From density inequalities to an energy bound: Au⁷⁺

The gold ion Au⁷⁺ has 72 electrons and a fixed nucleus, with H = Σᵢ(−½∇ᵢ² − 79/rᵢ) + W (continuum, nonrelativistic, atomic units), where W sums 1/rᵢⱼ over 2556 pairs. A state with density ρ has kinetic energy T ≥ K∫ρ^(5/3) with K = 2.235 (Lieb–Thirring, with Frank, Hundertmark, Jex and Nam's constant), and ⟨W⟩ ≥ D(ρ) − C∫ρ^(4/3) with C = 1.68 (Lieb–Oxford), where D is the Hartree energy. Use them to bound Au⁷⁺'s lowest energy E.

Bounds are rounded outwards (lower ones down, upper ones up). Gaps and percentages come from the printed numbers.

The Hartree–Fock determinant [Xe] 4f¹⁴ 5d⁴ ⁵D gives E ≤ −17852. It has T = 17853 against K∫ρ^(5/3) = 13250, and a repulsion 335 below its Hartree energy against the allowance C∫ρ^(4/3) = 732 (ρ spherically averaged). So Lieb–Thirring gives away 4603, or 26% of T, and Lieb–Oxford 397.

Without W, Lieb–Thirring gives E ≥ −1.471 × 79² × 72^(1/3) ≥ −38193, where the exact shells give −79²(2/2 + 8/8 + 18/18 + 32/32 + 12/50) ≥ −26462. To keep W, use D(ρ) ≥ ∫Vρ − D(σ), which drops D(ρ − σ) ≥ 0. Here σ is a sum of Gaussians of charges q and radii a, with the potential V = Σq erf(r/a)/r. Then E ≥ 72μ − D(σ) + ∫min[Kρ^(5/3) − Cρ^(4/3) − (79/r − V + μ)ρ], minimized over ρ at each point. With (q, a) = (1.7, 0.0099), (9.9, 0.048), (26.8, 0.16), (32.8, 0.47) and μ = −6.1, E ≥ −27397. That is still 935 below the bare shells.

Instead, apply Lieb–Thirring only to a share ε of T, just to tame the concave term, and keep the rest exact. As f(ρ) = εKρ^(5/3) − Cρ^(4/3) ≥ −C²ρ/(4εK), that costs about εT + 72C²/(4εK) = 17853ε + 22.7/ε, which suggests ε ≈ 0.036. The full bound is best at ε = 0.035, which leaves 72 electrons in h = −0.4825∇² − 79/r + V − C²/(0.14K), a shift of about 9.02. Then (q, a) = (1.3, 0.011), (5.2, 0.043), (15.7, 0.12), (32.7, 0.35), (17, 0.88) gives D(σ) ≤ 6956.86 (the unrounded sum of self-energies near 61.3, 251, 819, 1219, 131 and cross terms near 172, 191, 137, 28.3, 723, 544, 113, 1566, 339, 662) and, per electron, the lower bounds 1s² −2764.92, 2s² −467.73, 2p⁶ −449.07, 3s² −117.87, 3p⁶ −109.27, 3d¹⁰ −93.36, 4s² −34.04, 4p⁶ −30.43, 4d¹⁰ −23.84, 5s² −15.28, 4f¹⁴ −15.14, 5p⁶ −14.13, 5d⁴ −12.29, so E ≥ −11850.20 − 6956.86 ≥ −18808.

A better line under f is a tangent to its convex envelope g, taken at the local value of σ: f(ρ) ≥ g(σ) + g′(σ)(ρ − σ). For ε = 0.051, g = f above ρ = (C/(2εK))³ = 400, where the determinant has about 19 electrons. Now h = −0.4745∇² − 79/r + V + g′(σ), with (q, a) = (0.17, 0.0057), (1.2, 0.013), (5.2, 0.045), (15.6, 0.12), (33.3, 0.35), (16.3, 0.88). The tables give its terms at a few radii (adding V's parts as rounded), and then its filled levels beside the unscreened ones.

r | σ | V | g′(σ)
0.01 | 73400 | 17 + 87 + 128 + 146 + 107 + 21 = 506 | 239
0.03 | 8710 | 6 + 40 + 113 + 144 + 107 + 21 = 431 | 34.3
0.1 | 1020 | 2 + 12 + 52 + 119 + 105 + 21 = 311 | −3.30
0.3 | 73.9 | 0.6 + 4.0 + 17.3 + 52.0 + 86.0 + 20.1 = 180.0 | −6.19
1 | 1.22 | 0.2 + 1.2 + 5.2 + 15.6 + 33.3 + 14.5 = 70.0 | −6.19
3 | under 0.001 | 0.06 + 0.40 + 1.73 + 5.20 + 11.10 + 5.43 = 23.92 | −6.19

subshell | electrons | −79²/(1.898n²) | determinant's orbital energy | level ≥
1s | 2 | −3288 | −2711 | −2654.39
2s | 2 | −822 | −461 | −454.55
2p | 6 | −822 | −443 | −438.69
3s | 2 | −365 | −113 | −114.08
3p | 6 | −365 | −105 | −106.43
3d | 10 | −365 | −88.8 | −91.91
4s | 2 | −206 | −28.4 | −31.11
4p | 6 | −206 | −24.6 | −27.72
4d | 10 | −206 | −17.7 | −21.39
4f | 14 | −206 | −8.36 | −12.79
5s | 2 | −132 | −7.61 | −12.55
5p | 6 | −132 | −6.24 | −11.44
5d | 4 | −132 | −4.23 | −9.63

With D(σ) ≤ 6973.94 (the unrounded sum of self-energies near 2.02, 44.2, 240, 809, 1264, 120 and cross terms near 16.2, 22.0, 24.9, 18.2, 3.55, 150, 175, 129, 25.1, 714, 554, 109, 1584, 323, 647) and ∫[σg′(σ) − g(σ)] ≤ 259.19, E ≥ −11389.62 − 6973.94 − 259.19 ≥ −18623. Other shares, with σ refitted, give:

ε | constant shift: E ≥ | tangent: E ≥ | gain
0.01 | −19972 | −19970 | 2
0.03 | −18822 | −18727 | 95
0.1 | −19696 | −18771 | 925
0.2 | −22016 | −19268 | 2748

Evaluating each step in the determinant splits the gap (uncertified):

step | constant, ε = 0.035 | tangent, ε = 0.051
Lieb–Oxford | 397 | 397
Lieb–Thirring on εT | 161 | 235
replacing f by a line | 381 | 128
D(ρ − σ) | 2 | 1
the rest (orbital relaxation, mesh and rounding) | 15 | 10

The pointwise, constant and tangent bounds miss the determinant by 53%, 5.4% and 4.3% of its energy. In the last, Lieb–Oxford causes 51% of the gap. The bound −18623 closes 91% of the bare shells' gap. Onsager's smearing, which needs no share of T, gives the best bound, E ≥ −18176. The pointwise, constant and tangent bounds took 0.4, 1 and 6 seconds, but the constant one started from the σ of Onsager's bound, which took 4.